Raising a lower bound a few operators at a time: 6 electrons in 6 orbitals of methoxyamine with its C–O bond stretched to 3.70 Å

Methoxyamine (CH₅NO, SMILES CON), with its C–O bond stretched from 1.41 to 3.70 Å. Bond lengths in Å: O–N 1.43; C–H4 1.09. We keep 6 electrons in 6 atom-centred combinations of RHF/def2-SVP orbitals, and freeze the other 20. They are 1 = sp(O→N), 2 = sp(N→O), 3 = sp(C→H4), 4 = s(H4), 5 = p(C→O), 6 = p(O→C).

Let a_p and b_p remove an up and a down electron from orbital p, and E_pq = a_p†a_q + b_p†b_q. Then H = Σ h_pq E_pq + ½ Σ (pq|rs) (E_pq E_rs − δ_qr E_ps) is defined by these rounded integrals, with h_pq = h_qp and (pq|rs) = (qp|rs) = (rs|pq). Any others are set to zero. That can drop small repulsion integrals, apart from their mean field, which we add to h. With that and the rounding, this H is only a model of the active space. Energies are in millihartree.
h11 = −2559, h22 = −1979, h33 = −1829, h44 = −1539, h55 = −1722, h66 = −2238, h12 = −429, h13 = −1, h14 = 2, h15 = −3, h16 = 2, h25 = −16, h26 = 19, h34 = −430, h35 = −64, h36 = 4, h45 = 34, h46 = 4, h56 = −8
(11|11) = 983, (11|22) = 513, (11|33) = 139, (11|44) = 124, (11|55) = 173, (11|66) = 739, (22|22) = 874, (22|33) = 121, (22|44) = 106, (22|55) = 177, (22|66) = 400, (33|33) = 804, (33|44) = 501, (33|55) = 547, (33|66) = 149, (44|44) = 805, (44|55) = 343, (44|66) = 131, (55|55) = 525, (55|66) = 179, (66|66) = 735
(12|12) = 15, (16|16) = 57, (25|25) = 5, (26|26) = 3, (34|34) = 16, (35|35) = 56, (45|45) = 6, (56|56) = 2
(11|12) = 9, (11|25) = 2, (11|26) = −3, (11|35) = 8, (11|45) = 2, (11|56) = −9, (22|12) = 19, (22|16) = −3, (22|26) = −5, (22|35) = 6, (22|56) = −13, (33|16) = 3, (33|26) = 2, (33|34) = 10, (33|36) = −2, (33|56) = −12, (44|16) = 2, (44|26) = 2, (44|34) = 29, (44|35) = −7, (44|45) = −20, (44|46) = −4, (44|56) = −2, (55|16) = 3, (55|26) = 2, (55|34) = −9, (55|35) = 11, (55|36) = −2, (55|45) = 10, (55|56) = −8, (66|12) = −6, (66|16) = 2, (66|25) = 2, (66|35) = 8, (66|45) = 3, (66|56) = −8
(12|56) = 2, (16|25) = 4, (34|45) = −3, (35|36) = −3, (35|45) = 2

E₀ is the lowest energy of this finite-basis H for 6 electrons with total spin 0. ⟨H⟩ is linear in the moments γ_pq = ⟨E_pq⟩ and Γ(pq|rs) = ⟨E_pq E_rs⟩ − δ_qr γ_ps, the spin-free one- and two-electron reduced density matrices (RDMs). As H is real, we can take the state to be real, with γ_pq = γ_qp and Γ(pq|rs) = Γ(rs|pq) = Γ(qp|sr). Minimizing ⟨H⟩ over all values of the moments that meet a chosen set of necessary conditions is a semidefinite program, and gives a lower bound (the variational 2-RDM method, or bootstrap).

Our operators are the excitations E_pq, the triplet excitations M_pq = √6 b_p†a_q, the singlet pairs S_pq = b_q a_p + b_p a_q, the triplet pairs T_pq = √6 a_q a_p, the hole pairs S† and T†, and c_p = √2 a_p and c†. The square roots only clear fractions. Averaging a state over all directions of its spin leaves γ and Γ unchanged, so we always do so, for trial states too. Then γ and Γ determine the averages of our operators' products. Normal ordering gives
⟨M_pq†M_rs⟩ = 3δ_pr γ_qs − Γ(qp|rs) − 2Γ(qs|rp)
⟨S_pq†S_rs⟩ = Γ(pr|qs) + Γ(ps|qr)
⟨T_pq†T_rs⟩ = Γ(pr|qs) − Γ(ps|qr)
For holes, add 2δ_pq w_rs + 2δ_rs w_pq − δ_ps w_rq − δ_rq w_ps to each Γ(pq|rs), where w = δ − γ.

The N-representability conditions that we impose are:
- Sum rules, two for the number of electrons and one for the total spin: Σ γ_pp = 6, Σ_r Γ(pq|rr) = 5γ_pq and Σ_r Γ(pr|rq) = −γ_pq.
- Box bounds: 0 ≤ γ_pp ≤ 2, 0 ≤ Γ(pp|qq) ≤ 4, and any other γ is within ±1 and Γ within ±2.
- ⟨A†A⟩ ≥ 0 for each single operator A above.
- The square O†O has ⟨O†O⟩ ≥ 0 for every real combination O of the operators in a chosen basis, so that their moment matrix ⟨A†B⟩ is positive semidefinite. It has a block for each type of operator, and the constant 1 counts as type E. Complete blocks give the P (S, T), Q (S†, T†) and G (E, M) conditions.

This H is small enough to diagonalize, so we do that first. To make a trial state, we take the main kets of the exact lowest state, and optimize and round their amplitudes. This trial state, which we don't normalize, gives an upper bound. In its kets, pq creates the singlet pair a_p†b_q† + a_q†b_p†, and pp creates a_p†b_p†.
ψ = 50|12 34 56⟩ + 45|11 34 56⟩ + 45|12 33 56⟩ + 40|11 33 56⟩ + 37|12 44 56⟩ + 33|11 44 56⟩ + 31|22 34 56⟩ + 28|22 33 56⟩ + 23|22 44 56⟩ + 20|12 33 66⟩ + 18|12 34 66⟩ + 17|22 33 66⟩ + 16|22 34 66⟩ + 14|11 33 66⟩ + 13|11 34 66⟩ + 12|12 44 66⟩ + 10|22 44 66⟩ + 8|11 44 66⟩ + 7|11 33 55⟩ + 7|11 34 55⟩ + 6|11 44 55⟩ + 6|12 33 55⟩ + 6|12 34 55⟩ − 5|11 33 46⟩ − 5|12 33 46⟩ + 5|12 44 55⟩ + 4|11 36 44⟩ + 4|16 25 34⟩ + 3|12 36 44⟩ + 3|16 25 33⟩ + 3|16 25 44⟩ − 3|22 33 46⟩ + 3|22 33 55⟩ + 3|22 34 55⟩ + 2|11 35 46⟩ + 2|12 35 46⟩ + |15 34 66⟩ + |25 34 66⟩
Its energy is U ≈ −8965.896, and its correlation energy, counted from the determinant of its most occupied natural orbitals, is 174. The orbitals hold 1.12, 0.88, 1.09, 0.91, 0.93 and 1.06 electrons, each rounded separately. By the gap we mean U minus the lower bound, and by a gain or loss a rise or fall of the lower bound. We also solve with complete blocks beforehand, and use that bound and E₀ to judge our progress and decide when to stop.

We start with these operators in the basis:
Complete blocks: E, S†
The bound is then −8995.16.

At each step we look for single operators or small groups that would rule out the current minimizer, and shortlist them, mainly by cheap estimates that use ψ. We try each candidate by solving again, and keep the one that raises the bound most per operator. Those that we show or work through are picked afterwards: the winner, and a sample that favours large gains and violations. Choices are made before rounding, and ties or very near ties are broken arbitrarily. Gains, losses and computed bounds follow from the rounded gaps, so a very small gain or loss shows as zero. Moments, matrix entries, weights and other diagnostics are each rounded from unrounded values, so they can disagree in the last digits, or show as zero when small. Numbers are computed in floating point unless they are called proved. Proved bounds are rounded outwards, and the windows between them come from the printed numbers, as do percentages. By the minimizer we mean the optimal moments, taken near their analytic centre if they aren't unique.

The dual solution is a certificate: it writes ⟨H⟩ as the bound plus nonnegative terms, such as weighted squares. A term's slack is its value in ψ, so the slacks add up to the gap and show where the bound, or ψ, falls short. In a tight certificate, an operator's square can therefore have a large weight only if the operator nearly annihilates ψ. A certificate's split into squares isn't unique, so squares that we quote in different places can come from different splits.

Step 1. The gap is 29.26. We try 13 candidates, and show 9.
Slack in each block or other part of the certificate, leaving out any that rounds to zero: box bounds 0.1, single operators 1.7, E 18.9, S† 8.6.
Terms with most slack, taking at most one from each block: the square of E33 + 0.88 E44 + 0.76 E55 − 2.34 + … with weight 403 has 4.3; the square of S16† − 0.84 S25† − 0.84 S15† + 0.78 S26† + … with weight 21 has 2.6.
(a) The minimizer has Γ(12|21) = 0.641 (0.60 in ψ; coefficient 15 in ⟨H⟩, counting every term with this moment), Γ(11|22) = 0.641 (0.608 in ψ), γ11 = 1.107, γ22 = 0.893, Γ(11|11) = 0.487 and Γ(22|22) = 0.258. For O = M11 + M22,
⟨O†O⟩ = [3γ11 − 3Γ(11|11)] + [3γ22 − 3Γ(22|22)] − 2[Γ(11|22) + 2Γ(12|21)] = 1.860 + 1.905 − 3.846 = −0.081, against 0.022 in ψ.
Adding M11 and M22 gains 1.61.
(b) The minimizer has Γ(34|43) = 0.634 (0.58 in ψ; coefficient 16 in ⟨H⟩), Γ(34|45) = −0.12 (−0.07 in ψ; coefficient −6 in ⟨H⟩), Γ(33|44) = 0.634, Γ(35|44) = 0.08, Γ(44|55) = 0.81 and Γ(45|54) = −0.32. For O = T34 + 0.2 T45,
⟨O†O⟩ = [Γ(33|44) − Γ(34|43)] + 0.04[Γ(44|55) − Γ(45|54)] + 0.4[Γ(34|45) − Γ(35|44)] = 0.000 + 0.045 − 0.080 = −0.035, against 0.016 in ψ.
Adding T34 and T45 gains 3.50.
Gains from other candidates: M11, M22 and M56 → 2.20; M33 and M43 → 1.53; M51, M52 and M65 → 0.25; S16, S26 and S55 → 0.28; S34 and S44 → 1.08; S34, S44 and S55 → 1.45; T34 and T35 → 2.99.
We keep T34 and T45. To see why T34 and T45 go together, note that T34|12 33 46⟩ = T45|12 34 56⟩. These kets have amplitudes −5 and 50 in ψ, so they cancel in T34 + 0.1 T45. Its square averages to 0.0024 in ψ, against 0.014 for T34 alone. The new certificate has T45 in the square of T34 + 0.12 T45, with weight 147.

Step 2. The gap is 25.76. We try 15 candidates, and show 5.
The off-diagonal moments that lower the minimizer's energy most, relative to ψ, are Γ(35|35) = −0.06 (0.00 in ψ; coefficient 56 in ⟨H⟩), γ26 = −0.08 (−0.01 in ψ; coefficient 38 in ⟨H⟩) and Γ(16|16) = −0.04 (0.00 in ψ; coefficient 57 in ⟨H⟩).
Gains from some candidates: M11 and M22 → 1.78; S33, S34 and S55 → 1.58; S34 and S44 → 0.81; S34, S44 and S55 → 1.69; T12† and T16† → 1.08.
A larger group can help where its members can't. So when progress is slow, we may also add many of a block's operators at once, and repeatedly drop those that the certificate needs least. Of the groups along the way that are small enough for one step (never over 14) and keep over 15% of the gain that the pruning starts with, we take the one that gains most per operator. Blocks that are hardly violated or lack fewer than four operators are left out. A dash means that the operators added gain too little to be worth pruning, or that pruning left no such group.
block | lowest eigenvalue if complete | missing operators | gain from all | group left by pruning | its gain | per operator
M | −0.23 | 36 | 13.87 | M11, M12, M21 | 4.32 | 1.44
S | −0.26 | 21 | 7.82 | S12, S15, S16, S22, S25, S26, S33, S34, S35, S44, S45, S55, S66 | 6.40 | 0.49
T | −0.038 | 13 | 0.81 | – | – | –
T† | −0.022 | 15 | 1.27 | – | – | –
We keep M11, M12 and M21.

Step 3. The gap is 21.44. We try 31 candidates, and show 7.
Terms with most slack: the square of E33 + 0.84 E55 + 0.82 E44 − 1.57 + … with weight 247 has 3.2; the square of S66† + 0.89 S34† + 0.69 S33† + 0.45 S44† + … with weight 20 has 1.3; the square of M11 − 0.81 M12 + 0.52 M21 with weight 75 has 1.2.
(a) The minimizer has γ22 = 0.895 (0.880 in ψ) and γ26 = −0.08 (−0.01 in ψ; coefficient 38 in ⟨H⟩). For A = T12† and B = T16†,
⟨A†A⟩ = 6 − 3γ11 − 3γ22 + Γ(11|22) − Γ(12|21) = 0
⟨A†B⟩ = −3γ26 + Γ(11|26) − Γ(12|61) = 0.15, ⟨B†B⟩ = 6 − 3γ11 − 3γ66 + Γ(11|66) − Γ(16|61) = 1.29
So O = A − 0.1B has ⟨O†O⟩ = −0.017, against 0.015 in ψ.
Adding T12† and T16† gains 1.11.
(b) The minimizer has Γ(11|22) = 0.632 (0.608 in ψ) and Γ(15|51) = −0.36 (−0.46 in ψ; coefficient 0 in ⟨H⟩). For A = M11, B = M12, C = M21 and D = M55,
⟨A†A⟩ = 3γ11 − 3Γ(11|11) = 1.846
⟨A†B⟩ = 3γ12 − 3Γ(11|12) = 1.220, ⟨B†B⟩ = 3γ22 − 2Γ(11|22) − Γ(12|21) = 0.813
⟨A†C⟩ = −3Γ(11|12) = −1.638, ⟨B†C⟩ = −3Γ(12|12) = −1.072, ⟨C†C⟩ = 3γ11 − 2Γ(11|22) − Γ(12|21) = 1.470
⟨A†D⟩ = −Γ(11|55) − 2Γ(15|51) = −0.29, ⟨B†D⟩ = −Γ(12|55) − 2Γ(15|52) = 0.02, ⟨C†D⟩ = −Γ(12|55) − 2Γ(15|52) = 0.02, ⟨D†D⟩ = 3γ55 − 3Γ(55|55) = 2.69
So O = A − 0.8B + 0.55C + 0.1D has ⟨O†O⟩ = −0.032, against 0.016 in ψ.
Adding M55 gains 2.27.
Gains from other candidates: M56 → 0.31; M61 → 0.25; M65 → 1.28; M66 → 1.89; S34, S44 and S55 → 1.91.
We keep M55, which flips the spin in p(C→O).

Step 4. The gap is 19.17. We try 30 candidates.
Slack by part: box bounds 0.1, single operators 0.3, E 11.3, M 0.8, S† 6.3, T 0.4.
Off the diagonal, the energy is lowered most by γ26 = −0.08 (−0.01 in ψ; coefficient 38 in ⟨H⟩), Γ(35|35) = −0.05 (0.00 in ψ; coefficient 56 in ⟨H⟩), Γ(16|16) = −0.04 (0.00 in ψ; coefficient 57 in ⟨H⟩) and Γ(16|61) = −0.686 (−0.652 in ψ; coefficient 57 in ⟨H⟩).
As a check, we then solve for each operator not yet in block M, with these gains: M13 → 0.00; M14 → 0.01; M15 → 0.01; M16 → 0.06; M22 → 0.01; M23 → 0.00; M24 → 0.00; M25 → 0.00; M26 → 0.04; M31 → 0.00; M32 → 0.01; M33 → 0.01; M34 → 0.01; M35 → 0.06; M36 → 0.00; M41 → 0.00; M42 → 0.01; M43 → 0.02; M44 → 0.00; M45 → 0.06; M46 → 0.00; M51 → 0.09; M52 → 0.22; M53 → 0.01; M54 → 0.01; M56 → 0.07; M61 → 0.42; M62 → 0.19; M63 → 0.00; M64 → 0.01; M65 → 0.78; M66 → 0.01.
And for each not yet in block T: T12 → 0.00; T13 → 0.00; T14 → 0.00; T15 → 0.01; T16 → 0.00; T23 → 0.00; T24 → 0.00; T25 → 0.00; T26 → 0.00; T35 → 0.01; T36 → 0.02; T46 → 0.02; T56 → 0.02.
The best of these is also the best of our candidates. We keep M65, which moves an electron from p(C→O) to p(O→C) and flips its spin. Note that M65|12 34 55⟩ = −M55|12 34 56⟩. These kets have amplitudes 6 and 50 in ψ, so they cancel in M65 + 0.12 M55. Its square averages to 0.010 in ψ, against 0.059 for M65 alone. The new certificate has M65 in the square of M65 + 0.71 M12 + 0.56 M21 + 0.11 M55 + …, with weight 9.3, and its cross terms with M65 supply −6.4 of the coefficient −16 of Γ(55|56) in ⟨H⟩.

Step 5. The gap is 18.39. We try 30 candidates, and show 9.
(a) The minimizer has Γ(45|45) = −0.06 (0.00 in ψ; coefficient 6 in ⟨H⟩), Γ(35|45) = 0.06 (0.00 in ψ; coefficient 4 in ⟨H⟩), Γ(33|44) = 0.62, Γ(34|43) = 0.60, Γ(34|44) = 0.44, Γ(44|44) = 0.30 and Γ(55|55) = 0.01. For O = S55 + 0.9 S44 − 0.6 S34,
⟨O†O⟩ = 2Γ(55|55) + 1.62Γ(44|44) + 0.36[Γ(33|44) + Γ(34|43)] + 3.6Γ(45|45) − 2.4Γ(35|45) − 2.16Γ(34|44) = 0.02 + 0.49 + 0.44 − 0.22 − 0.14 − 0.95 = −0.36, against 0.043 in ψ.
Adding S34, S44 and S55 gains 1.72.
(b) The minimizer has Γ(36|54) = −0.27 (−0.23 in ψ; coefficient 0 in ⟨H⟩) and Γ(33|44) = 0.619 (0.590 in ψ). For A = M34, B = M44 and C = M65,
⟨A†A⟩ = 3γ44 − 2Γ(33|44) − Γ(34|43) = 0.90
⟨A†B⟩ = −3Γ(34|44) = −1.311, ⟨B†B⟩ = 3γ44 − 3Γ(44|44) = 1.83
⟨A†C⟩ = −Γ(34|56) − 2Γ(36|54) = 0.09, ⟨B†C⟩ = −Γ(44|56) − 2Γ(45|64) = −0.03, ⟨C†C⟩ = 3γ55 − 2Γ(55|66) − Γ(56|65) = 0.06
So O = A + 0.7B − 0.6C has ⟨O†O⟩ = −0.10, against 0.022 in ψ.
Adding M34 and M44 gains 2.07, and separately they gain 0.08 and 0.02.
(c) The minimizer has Γ(44|44) = 0.301 (0.326 in ψ), Γ(33|44) = 0.619, Γ(34|43) = 0.602 and Γ(34|44) = 0.437. For O = S44 − 0.7 S34,
⟨O†O⟩ = 2Γ(44|44) + 0.49[Γ(33|44) + Γ(34|43)] − 2.8Γ(34|44) = 0.602 + 0.598 − 1.224 = −0.024, against 0.0058 in ψ.
Adding S34 and S44 gains 1.01.
Gains from other candidates: M22 → 0.09; M34 → 0.08; M56 → 0.08; M61 → 0.55; T12† and T16† → 1.19; T12† and T26† → 1.20.
We keep M34 and M44. The operator M44 + 1.1 M34 puts an electron into the bonding combination of s(H4) and sp(C→H4), φ4 + 1.1φ3 (where φ_p is orbital p), which already holds 1.98 electrons. So its square averages to only 0.065 in ψ, against 1.8 for M44 alone. The new certificate has M44 in the square of M34 + 0.73 M44 + 0.05 M55 − 0.04 M65 + …, with weight 59.

In tables, O combines the new operators, and perhaps some already in the basis, so that its square has a negative average at the minimizer.

Step 6. The gap is 16.32. We try 31 candidates, and show 9.
The minimizer has Γ(35|35) = −0.06 (0.00 in ψ; coefficient 56 in ⟨H⟩), Γ(35|45) = 0.06 (0.00 in ψ; coefficient 4 in ⟨H⟩), Γ(33|33) = 0.50, Γ(33|34) = 0.54, Γ(33|44) = 0.60, Γ(34|43) = 0.58 and Γ(55|55) = 0.01. For O = S55 + 0.8 S33 − 0.7 S34,
⟨O†O⟩ = 2Γ(55|55) + 1.28Γ(33|33) + 0.49[Γ(33|44) + Γ(34|43)] + 3.2Γ(35|35) − 2.8Γ(35|45) − 2.24Γ(33|34) = 0.02 + 0.64 + 0.58 − 0.19 − 0.17 − 1.21 = −0.33, against 0.045 in ψ.
Adding S33, S34 and S55 gains 1.11.
Other candidates:
add | O | ⟨O†O⟩ | in ψ | gain
M16 | M12 − 0.66 M11 + 0.6 M65 + 0.06 M16 + 0.04 M55 | −0.0044 | 0.014 | 0.09
M22 | M34 − 0.7 M11 − 0.7 M22 + 0.7 M44 | −0.025 | 0.020 | 0.40
M22, M33 | M12 + 0.7 M22 − 0.7 M33 − 0.7 M44 | −0.041 | 0.030 | 1.12
M66 | M34 + 0.74 M44 + 0.2 M55 + 0.14 M66 | −0.0027 | 0.0092 | 0.09
S34, S44, S55 | S55 + 0.9 S44 − 0.6 S34 | −0.34 | 0.043 | 1.12
T35 | T34 + 0.5 T45 − 0.34 T35 | −0.0028 | 0.0078 | 0.04
T12†, T16† | T12† − 0.1 T16† | −0.019 | 0.015 | 1.17
T12†, T26† | T12† + 0.1 T26† | −0.020 | 0.017 | 1.18
We keep T12† and T26†.

Step 7. The gap is 15.14. We try 31 candidates, and show 8.
Terms with most slack: the square of E33 + 0.73 E44 + 0.61 E53 − 1.48 + … with weight 54 has 2.4; the square of T12† + 0.08 T26† with weight 92 has 1.3.
(a) The minimizer has Γ(35|35) = −0.06 (0.00 in ψ; coefficient 56 in ⟨H⟩), Γ(35|45) = 0.06 (0.00 in ψ; coefficient 4 in ⟨H⟩), Γ(33|33) = 0.50, Γ(33|34) = 0.54, Γ(33|44) = 0.60, Γ(34|43) = 0.58 and Γ(55|55) = 0.01. For O = S55 + 0.8 S33 − 0.7 S34,
⟨O†O⟩ = 2Γ(55|55) + 1.28Γ(33|33) + 0.49[Γ(33|44) + Γ(34|43)] + 3.2Γ(35|35) − 2.8Γ(35|45) − 2.24Γ(33|34) = 0.02 + 0.64 + 0.58 − 0.19 − 0.17 − 1.21 = −0.33, against 0.045 in ψ.
Adding S33, S34 and S55 gains 1.17.
(b) The minimizer has γ55 = 0.911 (0.933 in ψ) and Γ(12|65) = 0.426 (0.396 in ψ; coefficient 4 in ⟨H⟩). For A = M65, B = M21, C = M22 and D = M55,
⟨A†A⟩ = 3γ55 − 2Γ(55|66) − Γ(56|65) = 0.078
⟨A†B⟩ = −Γ(12|65) − 2Γ(15|62) = −0.006, ⟨B†B⟩ = 3γ11 − 2Γ(11|22) − Γ(12|21) = 1.511
⟨A†C⟩ = −Γ(22|56) − 2Γ(25|62) = 0.047, ⟨B†C⟩ = 3γ12 − 3Γ(12|22) = 1.635, ⟨C†C⟩ = 3γ22 − 3Γ(22|22) = 1.844
⟨A†D⟩ = −3Γ(55|56) = −0.337, ⟨B†D⟩ = −Γ(12|55) − 2Γ(15|52) = 0.021, ⟨C†D⟩ = −Γ(22|55) − 2Γ(25|52) = 0.197, ⟨D†D⟩ = 3γ55 − 3Γ(55|55) = 2.70
So O = A + 0.8B − 0.7C + 0.2D has ⟨O†O⟩ = −0.033, against 0.017 in ψ.
Adding M22 gains 0.73.
Gains from other candidates: M43 → 0.55; M51 → 0.10; M62 → 0.20; M66 → 0.12; S34 and S44 → 0.13; S34, S44 and S55 → 1.15.
We keep M22, which flips the spin in sp(N→O). The operator M22 − 0.9 M21 takes an electron from the antibonding combination of sp(N→O) and sp(O→N), φ2 − 0.9φ1, which holds only 0.03 electrons. So its square averages to only 0.074 in ψ, against 1.8 for M22 alone. The new certificate has M22 in the square of M11 + 0.93 M21 − 0.85 M12 − 0.42 M22 + …, with weight 31, and its cross terms with M22 supply 6.3 of the coefficient 38 of Γ(12|22) in ⟨H⟩.

Step 8. The gap is 14.41. We try 31 candidates, and show 6.
add | O | ⟨O†O⟩ | in ψ | gain
M33 | M11 + M22 − M33 − M44 | −0.075 | 0.041 | 0.68
M43 | M44 + 0.8 M34 − 0.45 M43 + 0.1 M55 | −0.015 | 0.024 | 0.60
M45, M53, M54 | M54 − 0.9 M53 − 0.2 M45 | −0.048 | 0.13 | 0.26
M56 | M12 − 0.7 M11 + 0.5 M56 − 0.3 M55 | −0.024 | 0.026 | 0.16
S33, S34, S55 | S55 + 0.8 S33 − 0.7 S34 | −0.32 | 0.045 | 1.28
S34, S44, S55 | S55 + 0.9 S44 − 0.7 S34 | −0.36 | 0.039 | 1.22
We keep M33, which flips the spin in sp(C→H4). The sum M33 + M44 is √6 times the spin-lowering operator of sp(C→H4) and s(H4) together, whose spins largely cancel: its square averages to 0.018 in ψ, against 1.7 for M33 alone. The new certificate has M33 in the square of M44 − 0.82 M22 + 0.66 M33 + 0.38 M65 + …, with weight 19, and its cross terms with M33 supply −10 of the coefficient −24 of Γ(33|56) in ⟨H⟩.

Step 9. The gap is 13.73. We try 30 candidates, and show 7.
(a) The minimizer has Γ(35|35) = −0.049 (0.00 in ψ; coefficient 56 in ⟨H⟩), Γ(35|45) = 0.05 (0.00 in ψ; coefficient 4 in ⟨H⟩), Γ(33|33) = 0.50, Γ(33|34) = 0.54, Γ(33|44) = 0.60, Γ(34|43) = 0.58 and Γ(55|55) = 0.01. For O = S55 + 0.8 S33 − 0.7 S34,
⟨O†O⟩ = 2Γ(55|55) + 1.28Γ(33|33) + 0.49[Γ(33|44) + Γ(34|43)] + 3.2Γ(35|35) − 2.8Γ(35|45) − 2.24Γ(33|34) = 0.02 + 0.64 + 0.58 − 0.16 − 0.14 − 1.21 = −0.27, against 0.045 in ψ.
Adding S33, S34 and S55 gains 1.20.
(b) The minimizer has Γ(34|34) = 0.381 (0.402 in ψ; coefficient 16 in ⟨H⟩) and γ33 = 1.088 (1.093 in ψ). For A = M33, B = M43 and C = M34,
⟨A†A⟩ = 3γ33 − 3Γ(33|33) = 1.768
⟨A†B⟩ = −3Γ(33|34) = −1.630, ⟨B†B⟩ = 3γ33 − 2Γ(33|44) − Γ(34|43) = 1.488
⟨A†C⟩ = 3γ34 − 3Γ(33|34) = 1.279, ⟨B†C⟩ = −3Γ(34|34) = −1.142, ⟨C†C⟩ = 3γ44 − 2Γ(33|44) − Γ(34|43) = 0.96
So O = A + 0.8B − 0.4C has ⟨O†O⟩ = −0.026, against 0.010 in ψ.
Adding M43 gains 0.99.
Gains from other candidates: M35 → 0.20; M53 and M54 → 0.10; M61 → 0.16; S34 and S44 → 0.36; S34, S44 and S55 → 1.16.
We keep M43, which moves an electron from sp(C→H4) to s(H4) and flips its spin. The operator M43 + 1.1 M33 puts an electron into the bonding combination of s(H4) and sp(C→H4), φ4 + 1.1φ3, which already holds 1.98 electrons. So its square averages to only 0.060 in ψ, against 1.5 for M43 alone. The new certificate has M43 in the square of M34 − 0.85 M33 − 0.76 M43 + 0.57 M44 + …, with weight 31.

Step 10. The gap is 12.74. We try 31 candidates, and show 9.
Slack by part: E 7.3, M 1.2, S† 2.3, T 0.4, T† 1.5.
(a) The minimizer has Γ(45|45) = −0.059 (0.00 in ψ; coefficient 6 in ⟨H⟩), Γ(35|45) = 0.05 (0.00 in ψ; coefficient 4 in ⟨H⟩), Γ(33|44) = 0.60, Γ(34|43) = 0.58, Γ(34|44) = 0.44, Γ(44|44) = 0.32 and Γ(55|55) = 0.01. For O = S55 + 0.9 S44 − 0.6 S34,
⟨O†O⟩ = 2Γ(55|55) + 1.62Γ(44|44) + 0.36[Γ(33|44) + Γ(34|43)] + 3.6Γ(45|45) − 2.4Γ(35|45) − 2.16Γ(34|44) = 0.02 + 0.52 + 0.42 − 0.21 − 0.12 − 0.95 = −0.32, against 0.043 in ψ.
Adding S34, S44 and S55 gains 1.19.
(b) The minimizer has Γ(35|35) = −0.055 (0.00 in ψ; coefficient 56 in ⟨H⟩), Γ(33|33) = 0.50 and Γ(33|34) = 0.54. For O = S55 + 0.8 S33 − 0.7 S34,
⟨O†O⟩ = 2Γ(55|55) + 1.28Γ(33|33) + 0.49[Γ(33|44) + Γ(34|43)] + 3.2Γ(35|35) − 2.8Γ(35|45) − 2.24Γ(33|34) = 0.02 + 0.64 + 0.58 − 0.18 − 0.14 − 1.21 = −0.29, against 0.045 in ψ.
Adding S33, S34 and S55 gains 1.15.
(c) The minimizer has Γ(55|55) = 0.0091 (0.017 in ψ), Γ(55|56) = 0.118, Γ(55|66) = 0.90 and Γ(56|65) = 0.87. For O = S55 − 0.1 S56,
⟨O†O⟩ = 2Γ(55|55) + 0.01[Γ(55|66) + Γ(56|65)] − 0.4Γ(55|56) = 0.0182 + 0.0177 − 0.0472 = −0.0113, against 0.0038 in ψ.
Adding S55 and S56 gains 0.10.
Gains from other candidates: M35 → 0.29; M45 → 0.35; M51 → 0.06; M51 and M52 → 0.11; M61 → 0.16; M62 → 0.12.
We keep S34, S44 and S55. The operator S34 − 1.1 S44 takes an electron from the antibonding combination of sp(C→H4) and s(H4), φ3 − 1.1φ4, which holds only 0.02 electrons. So its square averages to only 0.042 in ψ, against 1.2 for S34 alone. The new certificate has S34 in the square of S44 − 0.73 S34 + 0.46 S55, with weight 16.

Step 11. The gap is 11.55. We try 48 candidates, and show 8.
Off the diagonal, the energy is lowered most by Γ(16|61) = −0.69 (−0.65 in ψ; coefficient 57 in ⟨H⟩), Γ(35|53) = −0.57 (−0.53 in ψ; coefficient 56 in ⟨H⟩), γ26 = −0.06 (−0.01 in ψ; coefficient 38 in ⟨H⟩) and Γ(16|16) = −0.034 (0.000 in ψ; coefficient 57 in ⟨H⟩).
add | O | ⟨O†O⟩ | in ψ | gain
M35 | M43 − 0.9 M44 + 0.8 M11 + 0.8 M22 + 0.2 M35 | −0.022 | 0.035 | 0.23
M45 | M43 − 0.9 M44 + 0.7 M11 + 0.7 M22 − 0.1 M45 | −0.014 | 0.020 | 0.25
M51, M52 | M65 + 0.6 M51 − 0.6 M52 + 0.1 M55 | −0.065 | 0.050 | 0.10
M61, M62 | M65 + 0.6 M12 + 0.4 M21 − 0.4 M62 + 0.3 M61 + 0.13 M55 | −0.023 | 0.016 | 0.18
S12, S22 | S22 + S55 − 0.6 S12 | −0.14 | 0.046 | 0.05
S45 | S44 − 0.7 S34 + 0.5 S55 + 0.1 S45 | −0.0055 | 0.014 | 0.10
S56 | S55 + 0.6 S44 − 0.4 S34 − 0.15 S56 | −0.023 | 0.0058 | 0.22
T35, T36, T46 | T35 − T45 − 0.9 T36 + 0.9 T46 | −0.051 | 0.060 | 0.10
We keep M45, which moves an electron from p(C→O) to s(H4) and flips its spin.

Step 12. The gap is 11.30. We try 44 candidates, and show 8.
add | O | ⟨O†O⟩ | in ψ | gain
M51, M52 | M65 + 0.6 M51 − 0.6 M52 + 0.1 M55 | −0.087 | 0.050 | 0.10
M53 | M12 + 0.8 M65 − 0.65 M11 − 0.06 M53 + 0.05 M55 | −0.0060 | 0.016 | 0.14
M56 | M12 − 0.7 M11 + 0.6 M56 − 0.3 M55 | −0.028 | 0.019 | 0.13
M62 | M65 + 0.8 M12 + 0.55 M21 + 0.1 M55 − 0.1 M62 | −0.0089 | 0.019 | 0.10
M63, M64 | M65 + 0.84 M43 + 0.75 M33 − 0.6 M63 + 0.6 M64 + 0.1 M55 | −0.010 | 0.031 | 0.03
S12, S22, S56, S66 | S22 + S66 − 0.7 S12 − 0.4 S56 | −0.17 | 0.020 | 0.81
S56 | S55 + 0.6 S44 − 0.4 S34 − 0.14 S56 | −0.019 | 0.0054 | 0.17
T56 | T34 + 0.3 T56 + 0.12 T45 | −0.0025 | 0.0037 | 0.04
We keep S12, S22, S56 and S66. Note that S66|12 34 66⟩ = S56|12 34 56⟩. These kets have amplitudes 18 and 50 in ψ, so they cancel in S66 − 0.36 S56. Its square averages to 0.013 in ψ, against 0.28 for S66 alone. The new certificate has S56 in the square of S22 + 0.9 S55 − 0.66 S12 + 0.62 S66 − 0.35 S56 + …, with weight 6.1, and its cross terms with S56 supply −5.4 of the coefficient −16 of Γ(56|66) in ⟨H⟩.

With 22 operators added, the bound is −8976.39 and the gap is 10.49. We stop here, because little is left to gain in this way.

Gains from completing one block: M → 0.81; S → 0.63; T → 0.17; T† → 0.15.
Completing every block, which gives all of P, Q and G, would leave a gap of 8.98. Adding the T1 and T2 conditions as well, ⟨O†O + OO†⟩ ≥ 0 for every cubic O, would leave 3.54.

The sum-of-squares certificate for the conditions that we chose, rounded to rational numbers and verified in exact arithmetic, proves E₀ ≥ −8976.39. These are some of its main squares:
weight | operator | slack
577 | E33 + 0.56 E55 + 0.56 E44 − 1.84 + … | 1.0
370 | E44 + 0.45 E34 − 0.38 E43 − 0.98 + … | 0.6
297 | E22 + 0.55 E12 − 0.39 E21 − 0.84 + … | 0.6
56 | M12 − 0.89 M11 − 0.57 M21 + 0.29 M22 + … | 0.5
43 | M33 − 0.69 M34 + 0.64 M43 + 0.24 M65 + … | 0.5
26 | M44 + 0.61 M34 − 0.59 M43 − 0.37 M22 + … | 0.3

With the trial state, we have proved −8976.39 ≤ E₀ ≤ −8965.89, a window of 10.50, or 6.0% of ψ's correlation energy. Our earlier diagonalization gave E₀ ≈ −8969.34, so the lower bound is off by 7.05 and the upper by 3.45.